Testing Landé's interval rule: 7 electrons in 6 orbitals of CoSe at 4.30 Å

CoSe, with its nuclei 4.30 Å apart along z. We keep 7 electrons in 6 atom-centred combinations of ROHF/def2-TZVP orbitals of the doublet, and freeze the other 54. They are 1 = dz²(Co), 2 = s(Co), 3 = p(Se→Co), 4 = px(Se), 5 = py(Se), 6 = dxy(Co).
H = Σ h_pq E_pq + ½ Σ (pq|rs) (E_pq E_rs − δ_qr E_ps), where E_pq = a†_p↑ a_q↑ + a†_p↓ a_q↓. It is defined by these rounded integrals, in millihartree, with h_pq = h_qp and (pq|rs) = (qp|rs) = (rs|pq). Any others are small, and are set to zero.
h11 = −2065, h22 = −1433, h33 = −1894, h44 = −1860, h55 = −1877, h66 = −2072, h12 = −45, h23 = 2
(11|11) = 880, (11|22) = 359, (11|33) = 136, (11|44) = 121, (11|55) = 121, (11|66) = 824, (22|22) = 277, (22|33) = 136, (22|44) = 123, (22|55) = 123, (22|66) = 360, (33|33) = 400, (33|44) = 355, (33|55) = 360, (33|66) = 134, (44|44) = 402, (44|55) = 363, (44|66) = 120, (55|55) = 418, (55|66) = 120, (66|66) = 923
(12|12) = 10, (16|16) = 39, (26|26) = 7, (34|34) = 23, (35|35) = 23, (45|45) = 23
(11|12) = 32, (11|13) = −5, (11|23) = −9, (22|12) = 5, (33|12) = 3, (66|12) = 24, (66|13) = −5, (66|23) = −9

Two spins coupled by J S_A·S_B have the levels ½J S(S + 1), up to a constant, so the steps from doublet to quartet to sextet would be in the ratio 3 to 5 (Landé's rule). Does the sextet lie above or below where the rule puts it? Only the symmetries named below are compared. The answer is for this Hamiltonian, not the real molecule. The exact low levels and their states were computed first, by diagonalization. No proof relies on them, but they were used to pose the problem, and help to choose the symmetry, where to start, which bounds to try or keep and when to stop. A ket such as |uud2du⟩ is the normalized, spin-adapted configuration with those occupations n1, n2, …, where u and d are single electrons that raise and lower the running spin by ½ (Condon–Shortley phases, creators in orbital order). Numbers are shown rounded, so 0.00 need not be exactly zero, and bounds are rounded outwards. Any number whose inputs aren't all shown comes from unrounded values, and a list of the lowest or largest may stop within a tie.

Setting up
Every term of H conserves the parity of n4, of n5 and of n6. ²E₁ ≤ ²E₂ ≤ … are the levels of H on the 23 doublet configurations of 7 electrons with n4 even, n5 odd and n6 odd.
Measure energies from ⟨uud2du|H|uud2du⟩ = −7924. The mean field of |uud2du⟩, F_pq = h_pq + Σ_r n_r [(pq|rr) − ½(pr|rq)], has F11 = 32.5, F22 = −79, F33 = −252.5, F44 = −399, F55 = −252.5, F66 = 44.5 and F23 = −16, with the rest at most 7.5 in size.
The lowest diagonal energies:
  |uud2du⟩ at 0
  ⟨udu2ud|H|udu2ud⟩ = 2(12|12) = 2·10 = 20
  |u022du⟩ at 45.5, |uud2ud⟩ at 46, |udu2du⟩ at 66
⁴E₁ ≤ ⁴E₂ ≤ … are the levels of H on the 13 quartet configurations of 7 electrons with n4 even, n5 odd and n6 odd.
The lowest diagonal energies:
  ⟨uud2uu|H|uud2uu⟩ = −⅓(16|16) − ⅓(26|26) + ⅔(35|35) = −⅓·39 − ⅓·7 + ⅔·23 = 0
  |uuu2du⟩ at 11.5, |udu2uu⟩ at 20, |u022uu⟩ at 26
⁶E₁ is the level of H on the one sextet configuration of 7 electrons with n4 even, n5 odd and n6 odd.
Its energy:
  ⟨uuu2uu|H|uuu2uu⟩ = −½(16|16) − ½(26|26) = −½·39 − ½·7 = −23

Solving for ⁶E₁
The only configuration is |uuu2uu⟩, so ⁶E₁ = −23.

Second-order estimates
A configuration with coupling r that lies Δ higher should lower a state by the gain √(Δ²/4 + r²) − Δ/2 ≈ r²/Δ. Summed gains steer the work but prove nothing:
  ²E₁ from |uud2du⟩: 0 − 12 for |uud2ud⟩ (r = 27, Δ = 46) − 8.9 for |udu2ud⟩ (r = −16, Δ = 20) − 7.3 for |u022du⟩ (r = −19.6, Δ = 45.5) − 6.1 for the rest = −34
  ⁴E₁ from |uud2uu⟩: 0 − 11.5 for |uuu2du⟩ (r = −16.3, Δ = 11.5) − 11 for |u022uu⟩ (r = −20, Δ = 26) − 9.9 for |uuu2ud⟩ (r = 21, Δ = 34.5) − 5.0 for the rest = −37
The rule would make 3 ⁶E₁ − 8 ⁴E₁ + 5 ²E₁ vanish.

So try to prove 3 ⁶E₁ − 8 ⁴E₁ + 5 ²E₁ > 0, which takes an upper bound on ⁴E₁ and a lower bound on ²E₁.

A trial state for ⁴E₁
Let ψ be the normalized lowest state in a trial space of selected configurations, with the mean μ (an upper bound), the residual r = (H − μ)ψ and the variance σ² = |r|². Select |uud2uu⟩. Then μ = 0.0 and σ² = 1750. Each addition cancels its share of σ², but brings new residuals.
Candidates to add:
  |u202uu⟩ (p(Se→Co) → s(Co)): r = −19.6, Δ = 373, gain 1.0, share 22%
  |uuu2ud⟩: r = 21, Δ = 34.5, gain 9.9, share 25%
  |uuu2du⟩: r = −16.3, Δ = 11.5, gain 11.5, share 15%
  |udu2uu⟩: r = 9.2, Δ = 20, gain 3.6, share 5%
  |u022uu⟩ (s(Co) → p(Se→Co)): r = −19.6, Δ = 26, gain 11, share 22%
This step's goal is to bring the upper bound on ⁴E₁ below −34.6. Steps of up to five configurations were tried, but the best of each size falls short of that, so settle for a smaller one. Add |uuu2ud⟩, |uuu2du⟩ and |u022uu⟩, the best three of these for μ. Then μ = −27.26 and σ² = 330. Choosing by share gives μ = −18.1, σ² = 491.

To second order, ⁴E₁ ≈ −28. So try instead to prove 3 ⁶E₁ − 8 ⁴E₁ + 5 ²E₁ < 0, which takes a lower bound on ⁴E₁ and an upper bound on ²E₁.

A trial state for ²E₁
Select |uud2du⟩. Then μ = 0.0 and σ² = 2270.
Candidates to add:
  |u202du⟩: r = −19.6, Δ = 392.5, gain 0.98, share 17%
  |uuu2dd⟩: r = 18.8, Δ = 69, gain 4.8, share 16%
  |uud2ud⟩: r = 26.6, Δ = 46, gain 12, share 31%
  |udu2ud⟩: r = −16, Δ = 20, gain 8.9, share 11%
  |u022du⟩: r = −19.6, Δ = 45.5, gain 7.3, share 17%
This step's goal is to bring the upper bound on ²E₁ below −33.4. Steps of up to five configurations were tried, but the best of each size falls short of that, so settle for a smaller one. Add |uuu2dd⟩, |uud2ud⟩ and |u022du⟩, the best three of these for μ. Then μ = −26.6 and σ² = 736. Choosing by gain gives μ = −18.9, σ² = 1460. Choosing by share gives μ = −18.0, σ² = 1450.

To second order, ⁴E₁ ≈ −28 and ²E₁ ≈ −30. So try instead to prove 3 ⁶E₁ − 8 ⁴E₁ + 5 ²E₁ > 0, which takes an upper bound on ⁴E₁ and a lower bound on ²E₁.

Improving the trial state for ⁴E₁
Candidates to add:
  |2u02uu⟩ (p(Se→Co) → dz²(Co)): r = 0.76·12.2 = 9.3, Δ = 829, gain 0.10, share 26%
  |20u2uu⟩: r = 0.28·10 = 2.8, Δ = 368, gain 0.021, share 2%
  |u202uu⟩: r = −0.76·19.6 = −14.9, Δ = 400, gain 0.55, share 67%
  |udu2uu⟩: r = −0.37·25 + 0.76·9.2 + 0.28·11 + 0.46·6.5 = 3.8, Δ = 47, gain 0.31, share 4%
This step's goal is to bring the upper bound on ⁴E₁ below −28. Steps of one configuration were tried first, but the best falls short of that. Add |u202uu⟩ and |udu2uu⟩, the best two of these for μ. Then μ = −28.36 and σ² = 67.6. Choosing by share gives μ = −27.9, σ² = 28.6.

A lower bound on ²E₁
Gershgorin's theorem, with positive weights w, comes from a square (w_g c_f ± w_f c_g)² in the amplitudes of each two coupled configurations. Outside a chosen model space, it puts H above the diagonal matrix G_f = H_ff − R_f/w_f, with R_f = Σ |H_fg| w_g over the others outside. If the model space has m configurations, then by min-max level m + 1 is at least the lowest row G_f.
Take an empty model space. Equal weights give:
  |uud2du⟩: 0 − (26.6 to |uud2ud⟩ + 20 to |u202du⟩ + 19.6 to |u022du⟩ + 53 to 4 others) = −119
  |udu2ud⟩: 20 − (20 to |20u2ud⟩ + 18.5 to |uud2ud⟩ + 18.4 to |02u2ud⟩ + 62 to 6 others) = −99
  |uud2ud⟩: 46 − (32.5 to |uuu2dd⟩ + 26.6 to |uud2du⟩ + 19.6 to |u202ud⟩ + 72.4 to 5 others) = −105
The other 20 rows are at least −45. So ²E₁ ≥ −119. No weights can lift every row above a configuration's second-order energy, the lowest root of t = H_ff − Σ H_fg²/(H_gg − t), since each neighbour g needs w_g ≥ |H_fg| w_f/(H_gg − t). The lowest root, for |uud2du⟩, is t = 0 − 27²/(46 − t) − 16²/(20 − t) − 20²/(45.5 − t) − … = −26. To reach a target t, start at w = 1 and keep raising each weight to the first whole number above R_f/(H_ff − t).
Try the target t = −31. Five rows fall short, the worst needing 119/31 = 3.8 for |uud2du⟩, 119/51 = 2.3 for |udu2ud⟩ and 151/77 = 2.0 for |uud2ud⟩. The weights run away, as none can beat −46 (computed), the lowest level outside the model space if every coupling is made negative.

Now 3 ⁶E₁ − 8 ⁴E₁ + 5 ²E₁ ≥ −3·23 + 8·28.3 − 5·119 = −437.6. To second order ⁴E₁ ≈ −28.5 and ²E₁ ≈ −30, which are 0.2 and 89 from their bounds.

A lower bound on ²E₂
Bounds on ²E₂, ²E₃, ²E₄ and ²E₅ were sought with four model spaces from a greedy search, and the one below was picked for a wide gap, favouring fewer states to follow.
Take |uud2du⟩ as the model space. Equal weights give:
  |udu2ud⟩: 20 − (20 to |20u2ud⟩ + 18.5 to |uud2ud⟩ + 18.4 to |02u2ud⟩ + 46 to 5 others) = −83
  |u022du⟩: 45.5 − (34 to |u022ud⟩ + 15 to |0u22du⟩ + 11.3 to |udu2du⟩ + 10 to |20u2du⟩) = −25
  |uud2ud⟩: 46 − (32.5 to |uuu2dd⟩ + 19.6 to |u202ud⟩ + 20 to |u022ud⟩ + 53 to 4 others) = −79
The other 19 rows are at least −45. So ²E₂ ≥ −83. The lowest root, for |uud2ud⟩, is t = 46 − 18²/(20 − t) − 33²/(69 − t) − 20²/(84.5 − t) − … = 2. The true limit for weights is −15 (computed).
Take the target t = −20, which bisection finds to be the highest multiple of 5 that weights of up to 40 reach. Four rows fall short, the worst needing 103/40 = 2.6 for |udu2ud⟩, 125/66 = 1.9 for |uud2ud⟩ and 110/86 = 1.3 for |udu2du⟩. The weights settle at 11 for |udu2ud⟩; 10 for |uud2ud⟩; 7 for |uuu2dd⟩; 5 for |udu2du⟩ and |u022ud⟩; 4 for |u022du⟩; 2 for |02u2ud⟩; 1 elsewhere. For example:
  |udu2ud⟩: 20 − (18·10 to |uud2ud⟩ + 13·7 to |uuu2dd⟩ + 135 to 6 others)/11 = −17
  |uud2ud⟩: 46 − (33·7 to |uuu2dd⟩ + 18.5·11 to |udu2ud⟩ + 216 to 5 others)/10 = −19
So ²E₂ ≥ −20. If the first level is E and the second is at least β > μ, then ⟨(H − E)(H − β)⟩ ≥ 0 gives Temple's bound E ≥ μ − σ²/(β − μ), whose last term is the loss. With β = −20, ²E₁ ≥ −26.64 − 736/6.64 = −138.

Improving the trial state for ²E₁
With g = β − μ, Temple's bound should rise by σ²/g − (σ² − r²)/(g + gain) − gain, so the gain itself helps while the variance that is left is above g(g + gain), and hurts after that.
Candidates to add:
  |2u02du⟩: r = 0.82·12 = 10, Δ = 832, gain 0.12, rise 17
  |u202ud⟩: r = 0.436·19.6 = 8.55, Δ = 458, gain 0.16, rise 13
  |u202du⟩: r = −0.82·20 = −16, Δ = 419, gain 0.61, rise 44
  |u022ud⟩: r = 0.44·20 + 0.22·34 = 16, Δ = 111, gain 2.3, rise 55
This step's goal is to lift the lower bound on ²E₁ above −28.8. Steps of up to five configurations, from a longer list, were tried, but the best of each size falls short of that, so settle for a smaller one. Add |u202ud⟩, |u202du⟩ and |u022ud⟩, the best three of these for the lower bound. Then μ = −30.0 and σ² = 140. So ²E₁ ≥ −29.9997 − 140.3/10.0 = −44.1. Choosing by rise gives μ = −29.9, σ² = 161, ²E₁ ≥ −46.2.

Now 3 ⁶E₁ − 8 ⁴E₁ + 5 ²E₁ ≥ −3·23 + 8·28.3 − 5·44.1 = −63.1. To second order ⁴E₁ ≈ −28.5 and ²E₁ ≈ −30, which are 0.2 and 14 from their bounds.

Improving the trial state for ²E₁
The largest |r| are 9.0 on |2u02du⟩, 5.1 on |2u02ud⟩ and 4.0 on |udu2du⟩. This step's goal is to lift the lower bound on ²E₁ above −30.6. Of the cuts on |r| that were tried (5, 3, 2, 1 and 0.5), take the highest that meets the goal. Add all above 0.5, and then any whose new residuals are above it, which takes the trial space from seven to 18 configurations. Then μ = −30.4794 and σ² = 0.0558. So ²E₁ ≥ −30.4794 − 0.0558/10.5 = −30.4848.

Hence 3 ⁶E₁ − 8 ⁴E₁ + 5 ²E₁ ≥ −3·23 + 8·28.3 − 5·30.4848 = 4.976, which is above 0. The sextet lies above where the rule puts it.

A lower bound on ⁴E₂
Bounds on ⁴E₂, ⁴E₃, ⁴E₄ and ⁴E₅ were sought with four model spaces from a greedy search, and the one below was picked for a wide gap, favouring fewer states to follow.
Take |uud2uu⟩ as the model space. Equal weights give:
  |uuu2du⟩: 11.5 − (15 to |uuu2ud⟩ + 6.5 to |udu2uu⟩) = −10
  |udu2uu⟩: 20 − (25.3 to |uuu2ud⟩ + 19.8 to |20u2uu⟩ + 18.38 to |02u2uu⟩ + 39.77 to 5 others) = −83.25
  |u022uu⟩: 26 − (15 to |0u22uu⟩ + 11 to |udu2uu⟩ + 10 to |20u2uu⟩) = −10
The other nine rows are at least −6. So ⁴E₂ ≥ −84. The lowest root, for |udu2uu⟩, is t = 20 − 25²/(34.5 − t) − 11²/(26 − t) − 18²/(118 − t) − … = −6. The true limit for weights is −13 (computed).
Take the target t = −15, which bisection finds to be the highest multiple of 5 that weights of up to 20 reach. One row falls short, needing 103/35 = 2.9 for |udu2uu⟩. The weights settle at 12 for |udu2uu⟩; 9 for |uuu2du⟩ and |uuu2ud⟩; 4 for |u022uu⟩; 2 for |02u2uu⟩; 1 elsewhere. For example:
  |udu2uu⟩: 20 − (25·9 to |uuu2ud⟩ + 6.5·9 to |uuu2du⟩ + 124 to 6 others)/12 = −14
  |uuu2ud⟩: 34.5 − (25·12 to |udu2uu⟩ + 15·9 to |uuu2du⟩)/9 = −14
So ⁴E₂ ≥ −15. With β = −15, ⁴E₁ ≥ −28.36 − 67.6/13.4 = −33.5. From here, aim for a window of at most 0.5 on ⁴E₁ − ²E₁.

Now ⁴E₁ − ²E₁ lies in [−3.0206, 2.1848], whose width has 5.2 from ⁴E₁ and 0.0054 from ²E₁.

Improving the trial state for ⁴E₁
The largest |r| are 7.9 on |2u02uu⟩, 2.1 on |02u2uu⟩ and 0.94 on |u220uu⟩. This step's goal is to bring the window on ⁴E₁ below 0.46. Of the cuts on |r| that were tried (5 and 2), take the highest that meets the goal. Add all above 5, which takes the trial space from six to seven configurations. Then μ = −28.43 and σ² = 5.87. So ⁴E₁ ≥ −28.43 − 5.87/13.4 = −28.87.

Result
⁴E₁ lies in [−28.87, −28.43] and ²E₁ lies in [−30.4848, −30.4794]. So the first step, ⁴E₁ − ²E₁, is between −28.87 + 30.4794 = 1.6094 and −28.43 + 30.4848 = 2.0548, or in [353, 451] cm⁻¹. Diagonalization gives ⁴E₁ − ²E₁ = 2.02 (computed).